Weighted cluster bounds for the Hubbard model on the chain of edge-sharing hexagons at n = 1

Spin-½ electrons move on an infinite one-dimensional lattice with sites A, B, C and D in each cell. Each cell's bonds, with the far end's cell offset in brackets, are of two types:
  α (legs): A–B, C–D, B–A(1), D–C(1), with t = 1
  β (rungs): A–C, with t = 0.5
Coordination numbers are 3 for A and C, and 2 for B and D.

  H = −Σ_bonds t T_ij + Σ_sites (U/2) q_i²,

with T_ij = Σ_σ (c†_iσ c_jσ + h.c.) and q_i = n_i − 1. Here U = 12. There is n = 1 electron per site, and e is the ground-state energy per site. How well do clusters of 2 to 8 sites, and stars, bound e from below?

Bounds are rounded outwards (lower ones down, upper ones up), and levels are rounded down unless marked “about”. Unless stated otherwise, gaps and percentages come from the printed numbers.

Single bonds. Sharing each site's terms equally among its bonds writes H as a sum of two-site operators h.
  α, 4 per cell (1 = A, 2 = B): h = −T_12 + 2 q_1² + 3 q_2². Its covalent and even ionic singlets form [[0, −2], [−2, 5]]. With N = 0 to 4 electrons the lowest levels are 5, 2.5 − 0.5√5 ≥ 1.3819, 2.5 − 0.5√41 ≥ −0.7016, 2.5 − 0.5√5 ≥ 1.3819 and 5.
  β, 1 per cell (1 = A, 2 = C): h = −0.5 T_12 + 2(q_1² + q_2²). Its covalent and even ionic singlets form [[0, −1], [−1, 4]]. The levels are 4, 1.5, 2 − √5 ≥ −0.2361, 1.5 and 4.
The minima add, so e ≥ [4 × (−0.7016) − 0.2361]/4 ≥ −0.7607.

Stars. Give each site its own terms and half of each of its bonds. Its neighbours then enter through a single orbital 2, with hopping ½√(Σt²).
  A and C: Σt² = 2 × 1² + 0.5², so h = −0.75 T_12 + 6 q_1², with lowest levels 6, 3 − 0.75√17 ≥ −0.0924, 3 − 1.5√5 ≥ −0.3542, 3 − 0.75√17 ≥ −0.0924 and 6 for N = 0 to 4.
  B and D: Σt² = 2 × 1², so h = −√0.5 T_12 + 6 q_1², with lowest levels 6, 3 − 0.5√38 ≥ −0.0823, 3 − √11 ≥ −0.3167, 3 − 0.5√38 ≥ −0.0823 and 6 for N = 0 to 4.
So e ≥ [2 × (−0.3542) + 2 × (−0.3167)]/4 ≥ −0.3355.

Upper bounds come from trial states. Uncorrelated sites, filled at random so as to minimize just the on-site terms, have energy 0. A Hartree–Fock state (local spins up to 0.49, hardly any net spin) gives e ≤ −0.1756. Matrix-product states of bond dimension 16, 40 and 100 give e ≤ −0.2203, −0.2302 and −0.2314. A gap is the distance from a lower bound to −0.2314, relative to the energy 0.2314 gained over the uncorrelated sites.

Anderson's clusters. Averaging a ground state over the lattice's symmetries keeps its energy and gives equivalent terms equal means. The equivalent sites are A ~ C and B ~ D. So if a cluster operator h has the same total coefficient, for each type of term, as one cell of H, then 4e = ⟨h⟩, which is at least the lowest level λ of h over all sectors of particle number and Sᶻ. Particle–hole symmetry makes a chemical potential unnecessary. A cluster's means refer to the lowest state of h, or to a mixture if there are several. The table gives the lower bound on e when each total is shared equally, and when the shares are optimized. Sites are named by position, so B1 is site B of cell 1.
row | sites | shape | bonds | largest sector | equal weights | optimized | gap | seconds
(a) | A0 B0 C0 | path | 1α 1β | 9 | −0.7653 | −0.6111 | 164% | <0.1
(b) | A0 B0 C0 D0 | path | 2α 1β | 36 | −0.6110 | −0.6110 | 164% | <0.1
(c) | B0 A1 B1 C1 | star | 2α 1β | 36 | −0.4604 | −0.3295 | 42% | <0.1
(d) | A0 B0 C0 D0 A1 | path | 3α 1β | 100 | −0.4264 | −0.3377 | 46% | 0.1
(e) | A0 B0 A1 B1 C1 | tree | 3α 1β | 100 | −0.4035 | −0.2623 | 13% | 0.2
(f) | A0 B0 C0 D0 A1 C1 | 6-ring | 4α 2β | 400 | −0.3336 | −0.3336 | 44% | 0.1
(g) | A0 B0 A1 B1 C1 A2 | tree | 4α 1β | 400 | −0.3425 | −0.2491 | 7.6% | 0.3
(h) | A0 B0 C0 D0 A1 B1 C1 | 6-ring, one dangling site | 5α 2β | 1225 | −0.3429 | −0.2618 | 13% | 2
(i) | A0 B0 D0 A1 B1 C1 D1 | tree | 5α 1β | 1225 | −0.3463 | −0.2607 | 13% | 1
(j) | A0 B0 C0 D0 A1 B1 C1 D1 | 6-ring, two dangling sites | 6α 2β | 4900 | −0.3405 | −0.2582 | 12% | 9
With equal weights (h), (i) and (j) each lose to some smaller cluster. Optimized, (c) with 4 sites beats every equal-weight row. At equal size, optimized (g) beats (f) and (i) beats (h) despite having fewer bonds.

Number the sites as listed, from 1. Row (a) has bonds α 12, β 13. Its optimized weights round to
  h = −4 T_12 − 0.5 T_13 + 12 q_1² + 12 q_2².
With 0, 1, 2, … electrons the lowest levels are about 24.00, 7.99, −2.444, −2.444, −2.444, 7.99, 24.00. The proved minimum gives e ≥ −2.4444/4 = −0.6111.

Row (c) has bonds α 12 23, β 24. Its optimized weights round to
  h = −4(T_12 + T_23)/2 − 0.5 T_24 + 12.01 q_2² − 0.01 q_4² + 12(q_1² + q_3²)/2.
The levels are about 24.00, 10.85, 3.80, −1.319, −1.318, −1.319, 3.80, 10.85, 24.00. The proved minimum gives e ≥ −1.3189/4 ≥ −0.3298. A separate certificate, not shown, has less rounded coefficients, and its own minimum over all particle numbers gives −0.3295.

Row (e) has bonds α 12 23 34, β 35. Its optimized weights round to
  h = −0.94 T_12 − 2 T_23 − 1.06 T_34 − 0.5 T_35 + 0.15 q_1² + 11.86 q_3² − 0.01 q_5² + 11.26 q_2² + 0.74 q_4².
The levels are about 24.00, 10.33, 0.003, −0.78, −1.053, −1.049, −1.053, −0.78, 0.003, 10.33, 24.00. The proved minimum gives e ≥ −1.0532/4 = −0.2633. A separate certificate with less rounded coefficients gives −0.2623.

Row (g) has bonds α 12 23 34 46, β 35. In its certificate, h is the sum over rows of the coefficient times the average of the operators.
operators | equal share | mean at equal shares (uncertified) | optimized coefficient, rounded
T_ij on α bonds, total −4:
  T_12, T_46 | 1/2 | 0.73 | −1.01
  T_23, T_34 | 1/2 | 0.46 | −2.99
q_i² on A and C, total 12:
  q_1², q_6² | 1/2 | 0.04 | 0.13
  q_3² | 1/4 | 0.07 | 11.78
  q_5² | 1/4 | 0.02 | 0.09
The terms that leave no choice add −0.5 T_35 + 12(q_2² + q_4²)/2.
The levels are about 24.00, 11.51, 4.83, −0.63, −0.80, −0.91, −0.996, −0.91, −0.80, −0.63, 4.83, 11.51, 24.00. The proved minimum gives e ≥ −0.9963/4 ≥ −0.2491. Equal weights let ⟨T_12⟩ exceed ⟨T_23⟩ by 0.27, and the optimum brings both to about 0.47.

Reweighting (g) gains 0.0934, or 84% of its gap at equal weights. By the unrounded bounds of separate runs, reweighting only q_i² gives 29% of that gain and only T_ij gives 9%.

The gap 0.0177 of (g) splits among the terms of H by the difference of their uncertified means:
term | coefficient per site | mean in the bound | in the best trial state | part of the gap
T_ij on α bonds | −1 | 0.47102 | 0.43626 | 0.0348
T_ij on β bonds | −0.125 | 0.20864 | 0.12310 | 0.0107
q_i² on A and C | 3 | 0.04292 | 0.03787 | −0.0152
q_i² on B and D | 3 | 0.03976 | 0.03552 | −0.0127
These approximate parts add up to 0.0176.

Result: −0.2491 ≤ e ≤ −0.2314, a gap of 7.6%. The lower bound comes from row (g), as worked above. The best mean-field energy found, −0.1756, is too high by 0.0558 to 0.0735.